The saturation field of the Hubbard model with correlated hopping on the Kekulé honeycomb lattice

Spin-½ electrons move on an infinite two-dimensional lattice with sites A, B, C, D, E and F in each cell. Each cell's bonds, with the far end's cell offset in brackets, are of two types:
  α (in hexagons): A–B, A–F, B–C, C–D, D–E, E–F, with t = 1, κ = 0.2
  β (between hexagons): A–D(1,0), B–E(0,1), F–C(1,−1), with t = 0.3, κ = 0.06
Each site has three bonds.

  H = Σ_bonds [−t T_ij + κ(X_ij + X_ji)] + Σ_sites U d_i,

with T_ij = Σ_σ (c†_iσ c_jσ + h.c.), n_i = n_i↑ + n_i↓, d_i = n_i↑ n_i↓ and X_ij = Σ_σ (c†_iσ c_jσ + h.c.) n_i,−σ. Here U = 8. There is n = 1 electron per site. A field adds −ω times the total Sᶻ. What is the least ω = ω_c at which the state with all spins up is a ground state?

Bounds are rounded outwards (lower ones down, upper ones up), and Lanczos's values of Δ up. Percentages come from the printed bounds.

A lower bound on ω_c. The polarized state cannot hop, and is an eigenstate of H with energy 0 per site. If one flipped spin changes H by Δ, a dilute gas of them wins for ω < −Δ. Apply S⁻_A − S⁻_B + S⁻_C − S⁻_D + S⁻_E − S⁻_F, summed over the cells R with phase exp(ik·R) at k = (0, 0). Lanczos's recursion from this state has the diagonal elements 0, 8, 8, 8, 8 and squared couplings 5.3504, 15104/5225, ≈5.3321, ≈0.89476. Numbers marked ≈ are rounded from exact fractions, which the later steps use. Two vectors give Δ = 4 − √(16 + 5.3504) ≤ −0.6206, and further ones −0.6438, −0.6457 and −0.6457.
A larger basis has every configuration, up to translation, that H reaches in a few steps from a flip within one site. With 114 of them, the lowest Δ is about −0.646 at k = (0, 0), −0.637 at (0, π/2), −0.628 at (0, π), −0.635 at (π/3, −π/3), −0.625 at (2π/3, −2π/3), −0.633 at (2π/3, 2π/3) and −0.628 at (π, π/2). At k = (0, 0) the proved bounds are:
steps | configurations | ω_c is at least
1 | 24 | 0.6206
2 | 60 | 0.6439
3 | 114 | 0.6457
Going on to 816 configurations adds nothing at this precision.
The flip can also fall apart. A hole at k = (0, 0) changes H by at most −2.3000, and a distant down electron at k = (0, 0) by at most 6.6200, which together prove nothing.

An upper bound. Spread the terms of one cell of H − ωSᶻ − μ Σ n_i over equivalent places in a cluster operator h, or in several (I, II, …). The whole is then a positive sum of symmetric copies of these, so if all spins up is lowest in each, it is an exact ground state. The table has the least ω for which this was proved, with each type of term's total shared equally and with the shares optimized. In equal sharing, each of several clusters counts once for every symmetric copy that it has per cell. All sites are equivalent. Sites are named by position, so B10 is site B of cell (1,0).
row | sites | bonds | equal weights | optimized | excess over 0.6457 | seconds
(a) | A00 B00; A00 D10 | 1α; 1β | 2.249 | 1.436 | 122% | <0.1
(b) | A00 B00 E01 | 1α 1β | 2.265 | 1.172 | 82% | 0.3
(c) | A00 B00 C00 E01 | 2α 1β | 1.718 | 0.782 | 21% | 0.5
(d) | A00 B00 C00 D00 E01 | 3α 1β | 1.422 | 0.719 | 11% | 1
(e) | A00 B00 C00 D01 E01 F01 | 4α 1β | 1.178 | 0.756 | 17% | 1
(f) | A00 B00 C00 D00 E00 F00 E01 | 6α 1β | 0.889 | 0.685 | 6.1% | 4
(g) | A00 B00 C00 D00 D01 E01 F01 | 5α 1β | 1.166 | 0.699 | 8.3% | 5

Row (a), with sites numbered from 1 as listed, has bonds α 12 in I and β 12 in II. At ω = 1.44 and μ = 2.196, take
  h on I = −6 T_12 + 2.4(X_12 + X_21)/2 + 41.738(d_1 + d_2)/2 − 8.84(n_1 + n_2)/2 − 7.507(Sᶻ_1 + Sᶻ_2)/2.
  h on II = −0.9 T_12 + 0.36(X_12 + X_21)/2 + 6.262(d_1 + d_2)/2 − 4.336(n_1 + n_2)/2 − 1.133(Sᶻ_1 + Sᶻ_2)/2.
All spins up has −12.5935 and −4.9025. With Sᶻ lower by ½, 1, 3/2, … the lowest levels exceed that by about 0.30, 0.009, 4.05, 7.51 on I; 0.71, 0.005, 1.27, 1.13 on II. So ω_c ≤ 1.44. The table's 1.436 has a separate certificate, not shown, with less rounded coefficients.

Row (b) has bonds α 12, β 23. At ω = 1.18 and μ = 4.328, take
  h = −6 T_12 − 0.9 T_23 + 1.071 X_12 + 1.329 X_21 + 0.188 X_23 + 0.172 X_32 + 11.537 d_1 + 36.534 d_2 − 0.071 d_3 − 6.353 n_1 − 19.634 n_2 + 0.019 n_3 − 3.395 Sᶻ_1 − 3.531 Sᶻ_2 − 0.154 Sᶻ_3.
All spins up has −29.508. The levels exceed that by about 0.008, 0.02, 0.10, 0.22, 6.91, 7.08. So ω_c ≤ 1.18. The table's 1.172 has a separate certificate.

Row (c) has bonds α 12 23, β 24. At ω = 0.79 and μ = 3.86, take
  h = −6(T_12 + T_23)/2 − 0.9 T_24 + 1.663(X_12 + X_32)/2 + 0.737(X_21 + X_23)/2 + 0.028 X_24 + 0.332 X_42 + 8.707(d_1 + d_3)/2 + 39.366 d_2 − 0.073 d_4 − 4.697(n_1 + n_3)/2 − 18.477 n_2 + 0.014 n_4 − 2.221(Sᶻ_1 + Sᶻ_3)/2 − 2.357 Sᶻ_2 − 0.162 Sᶻ_4.
All spins up has −25.53. The levels exceed that by about 0.007, 0.01, 0.06, 0.19, 0.90, 1.01, 4.55, 4.74. So ω_c ≤ 0.79. The table's 0.782 has a separate certificate.

Row (e) has bonds α 12 23 45 56, β 25. At ω = 0.76 and μ = 3.966, take
  h = −6(T_12 + T_23 + T_45 + T_56)/4 − 0.9 T_25 + 0.913(X_12 + X_32 + X_45 + X_65)/4 + 1.487(X_21 + X_23 + X_54 + X_56)/4 + 0.36(X_25 + X_52)/2 + 7.056(d_1 + d_3 + d_4 + d_6)/4 + 40.944(d_2 + d_5)/2 − 2.093(n_1 + n_3 + n_4 + n_6)/4 − 21.703(n_2 + n_5)/2 − 2.18(Sᶻ_1 + Sᶻ_3 + Sᶻ_4 + Sᶻ_6)/4 − 2.38(Sᶻ_2 + Sᶻ_5)/2.
All spins up has −26.076. The levels exceed that by about 0.35, 0.004, 0.35, 0.05, 0.50, 0.45, 0.91, 0.87, 2.40, 2.63, 4.34, 4.56. So ω_c ≤ 0.76. The table's 0.756 has a separate certificate.

Row (f) is best, and equal weights reach only 0.889. Result: 0.6457 ≤ ω_c ≤ 0.685. So no larger complex can lie more than 0.0393 per flip below the best of the trial states. The upper bound comes from row (f), by a separate certificate that is not shown.